Hydrogen in a hard sphere with a trigonal field

In atomic units and without spin, H = ½p² − 1/r + 40(x³ − 3xy²) in the continuum ball r < 1, with ψ = 0 at its wall. Enclose E, the lowest level with L_z ≡ 0 mod 3, even parity in y and even parity in z. Levels are counted within that sector.

Bounds are rounded outwards (lower ones and floors down, upper ones up). Gaps come from the printed numbers.

Split off U = 40(x³ − 3xy²), which is at least −40 in the ball. The rest separates, and local energies bound its first levels:
level | orbital (m) | at least | with U = −40
1 | 1s | 2.37 | −37.63
2 | 3d (0) | 14.96 | −25.04
3 | 2s | 16.57 | −23.43
4 | 4f (3) | 22.89 | −17.11
5 | 5g (0) | 32.03 | −7.97
6 | 4d (0) | 39.31 | −0.69
7 | 3s | 40.86 | 0.86
8 | 6h (3) | 42.37 | 2.37
9 | 5f (3) | 52.39 | 12.39
10 | 7i (0) | 53.91 | 13.91
11 | 7i (6) | 53.91 | 13.91
12 | 8k (3) | 66.62 | 26.62

Try f = (1 − r)Y(0, 0), where Y(ℓ, m) are normalized spherical harmonics with Condon–Shortley signs, taken real and going as cos mφ.
  (x³ − 3xy²)Y(0, 0) = r³[−(2√70/35)Y(3, 3)], and ⟨r³⟩ = 5/28.
With ⟨½p²⟩ = 5 and ⟨1/r⟩ = 5/2, E ≤ 5 − 2.5 ≤ 2.50, and the variance is 25.91. Temple's bound E ≥ ⟨H⟩ − variance/(ρ − ⟨H⟩) needs a floor ρ under level 2 but above ⟨H⟩, and −25.04 is too low.

To raise it, replace U by sU − 40(1 − s), so that every level rises with s. A floor ρ for one level then stays valid at larger s. There, each negative root of (H − ρ)v = μ(H − ρ)²v in a basis gives a floor ρ + 1/μ for one of the levels below (Lehmann). With 123 polynomials, and each s chosen beforehand from their Ritz values:
s | floor used | new floors, from level 1 | seconds, given the matrices
0.25 | 26.62 for level 12 | −27.68, −15.26, −13.68, −6.83, 1.86, 9.16, 10.75, 12.51, 21.91, 23.77, 24.51 | 0.006
0.45 | 21.91 for level 9 | −19.80, −7.86, −6.00, 1.67, 9.48, 16.86, 18.53, 20.75 | 0.006
0.5 | 20.75 for level 8 | −17.84, −6.08, −4.07, 3.81, 11.36, 18.76, 20.47 | 0.006
0.65 | 18.76 for level 6 | −12.01, −0.89, 1.78, 10.25, 16.93 | 0.005
0.8 | 16.93 for level 5 | −6.23, 4.15, 7.67, 16.65 | 0.005
1 | 16.65 for level 4 | 1.33, 10.74, 15.54 | 0.005
With ρ = 10.74 as the floor for level 2, the single function f gives about 2.500 − 25.91/8.24, so E ≥ −0.7. Two orthogonal functions, each normalized, do better:
function | row of H | row of H² | coefficient
(1 − r)Y(0, 0) | 2.50, −4.71 | 32.16, −148.89 | 10
r³(1 − r)Y(3, 3) | −4.71, 26.13 | −148.89, 1279.87 | 1
That mixture has ⟨H⟩ ≈ 181.93/101 ≈ 1.801, ⟨H²⟩ ≈ 1518.07/101 ≈ 15.030 and variance 11.79, so 0.4 ≤ E ≤ 1.9.

Lehmann's lower bound is Temple's for the best mixture. Here it and Ritz's upper bound use polynomials in r, x, y and z that vanish at the wall, and Δ ≈ 9.41 is the distance to level 2.
degree | functions | Lehmann from 10.74 | Ritz | gap/Δ | seconds, given the matrices
1 | 1 | −0.7 | 2.6 | 0.35 | 0.003
2 | 2 | 0.5 | 2.4 | 0.20 | 0.003
3 | 4 | 0.7 | 2.4 | 0.18 | 0.003
4 | 7 | 1.18 | 1.51 | 0.035 | 0.003
5 | 11 | 1.29 | 1.41 | 0.013 | 0.003
7 | 23 | 1.330 | 1.349 | 0.0020 | 0.004
9 | 41 | 1.3338 | 1.3364 | 2.8e-4 | 0.005
11 | 67 | 1.33489 | 1.33516 | 2.9e-5 | 0.006
14 | 123 | 1.3351291 | 1.3351382 | 9.7e-7 | 0.01
The first floor, −25.04, is below E itself.

The best function has ⟨x³ − 3xy²⟩ ≈ −0.0662 (f has 0), and its largest weights are 0.9302 on Y(0, 0), 0.0593 on Y(3, 3), 0.0086 on Y(2, 0), 0.0013 on Y(6, 6) and 3.8e-4 on Y(4, 0) (uncertified).

Scaling the applied field:
factor | steps in s | level 2's floor before | after | lower | upper
0.1 | 1 | 10.96 | 14.93 | 2.3659 | 2.3660
0.3 | 2 | 2.96 | 14.64 | 2.3002 | 2.3003
0.7 | 5 | −13.04 | 12.80 | 1.9299 | 1.9300
1 | 6 | −25.04 | 10.74 | 1.3351 | 1.3352
At factor 1.3 no bound was found.